Closed-walk bounds for the Kitaev model on a modulated honeycomb lattice, K = (3, 2, 1)

Spins 1/2, with their three Pauli matrices Γ, sit on an infinite honeycomb lattice with a periodic pattern of couplings. Its 2D cell has four sites (A1, A2, B1, B2), and B1(1,0) is B1 shifted by (1,0) cells. Each cell's six bonds form three symmetry classes:
class 1, K₁ = 3: A1–A2 (making dimers)
class 2, K₂ = 2: A1–B1, A1–B1(1,0), A2–B2, A2–B2(1,0) (making chains)
class 3, K₃ = 1: B1–B2(0,−1) (making dimers)
A site uses a different Γ for each of its bonds in H = Σ K ΓᵢΓⱼ. Bound the ground-state energy per site, e, without assuming a flux sector.

Bounds are rounded outwards (lower ones down, upper ones up), and any percentage after “over” down. Gaps come from the printed bounds.

Kitaev's mapping turns H into free Majorana fermions with conserved bond signs uᵢⱼ = −uⱼᵢ = ±1. For the best signs, e = −⟨|ε|⟩/2, averaged over the eigenvalues ε of Mᵢⱼ = iKuᵢⱼ. Row sums show |ε| ≤ 7. The moments μₙ = ⟨εⁿ⟩ count closed walks, and odd loops cancel against their reverses. Let w₁, w₂, w₃, w₄, w₅ be the mean product of iu around these loops, from −1 (π flux) to 1:
w₁: A1–A2–B2(1,0)–A2(1,0)–A1(1,0)–B1(1,0), one hexagon a cell
w₂: A1–B1–B2(0,−1)–A2(0,−1)–B2(1,−1)–B1(1,0), one hexagon a cell
w₃: A1–A2–B2(1,0)–A2(1,0)–A1(1,0)–B1(1,0)–B2(1,−1)–A2(0,−1)–B2(0,−1)–B1, four decagons a cell
w₄: A1–A2–B2(1,0)–A2(1,0)–B2(2,0)–A2(2,0)–A1(2,0)–B1(2,0)–A1(1,0)–B1(1,0), one decagon a cell
w₅: A1–B1–B2(0,−1)–A2(0,−1)–B2(1,−1)–A2(1,−1)–B2(2,−1)–B1(2,0)–A1(1,0)–B1(1,0), one decagon a cell
With ΣK² = 17 at A1 and 9 at B1,
  μ₂ = 13
  μ₄ = 297
  μ₆ = 7669 + 432w₁ + 48w₂
  μ₈ = 209105 + 29952w₁ + 3328w₂
  μ₁₀ = 5900253 + 1435680w₁ + 169760w₂ + 11520w₃ + 11520w₄ + 1280w₅

Cauchy–Schwarz gives e ≥ −√μ₂/2 ≥ −1.8028. An even polynomial that touches t = |ε| from above at 2 and 5 uses more:
  5900 + 2211t² − 68t⁴ + t⁶ − 6860t = (t − 2)²(t − 5)²(59 + 14t + t²) ≥ 0.
Averaging gives 6860⟨|ε|⟩ ≤ 22116 + 432w₁ + 48w₂, which is at most 22596, at w₁ = 1 and w₂ = 1. So e ≥ −807/490 > −1.6470.

For a trial sector, take u = 1 along each bond as listed, but −1 on A1–B1 and A2–B2(1,0), repeated in every cell. Then w₁ = 1, w₂ = 1, w₃ = 1, w₄ = 1 and w₅ = 1, and this sector has μ₄ = 297 and μ₆ = 8149. Hölder's inequality gives e ≤ −√(μ₂³/μ₄)/2 ≤ −1.3598, and polynomials under |ε| of degree 8, 12, 16 and 60 give −1.5106, −1.5500, −1.5696 and −1.5949. An uncertified band sum is −1.5957.

Any even polynomial above |ε| on [0, 7] bounds e from below once every loop is given its worst flux. A linear program picks one of each degree, and Sturm's theorem checks it. The last two columns describe the uncertified optimum, and like the gap they use the loop relations.
degree | loop types | e ≥ | with loop relations | relative gap to −1.5949 | touches at t | w₁, w₂, w₃, w₄
2 | 0 | −1.8028 | −1.8028 | 13% | 3.6 | –
4 | 0 | −1.7131 | −1.7131 | 7.4% | 3.1, 7.0 | –
6 | 2 | −1.6399 | −1.6399 | 2.8% | 2.2, 5.4 | 1, 1
8 | 2 | −1.6294 | −1.6294 | 2.2% | 2.0, 5.1, 7.0 | 1, 1
10 | 5 | −1.6128 | −1.6128 | 1.1% | 1.6, 4.0, 5.7 | 1, 1, 1, 1
12 | 7 | −1.6096 | −1.6091 | 0.89% | 1.5, 3.7, 5.6, 7.0 | 1, 1, 1, 1
14 | 21 | −1.6048 | −1.6032 | 0.52% | 1.3, 3.2, 5.0, 5.9 | 1, 1, 1, 1
16 | 35 | −1.6047 | −1.6020 | 0.45% | 1.2, 3.1, 4.8, 5.8, 7.0 | 1, 1, 1, 1
18 | 96 | −1.6047 | −1.5998 | 0.31% | 1.1, 2.8, 4.2, 5.4, 6.0 | 1, 1, 1, 1
The 6408 loop relations at degree 18 are among the linear inequalities that follow when two loops' signs fix that of a third.

The best lower bound is the table's entry for degree 18 with loop relations, from a separate polynomial that isn't printed. So −1.5998 ≤ e ≤ −1.5949. At degree 18 with the loop relations, w₁ ≤ 0.81 would force e ≥ −1.5946, so over 90% of those hexagons have zero flux; and w₂ ≤ 0.53 would force e ≥ −1.5947, so over 76% of those hexagons have zero flux; and w₃ ≤ 0.53 would force e ≥ −1.5947, so over 76% of those decagons have zero flux. Only w₁, w₂ and w₃ were tested in this way.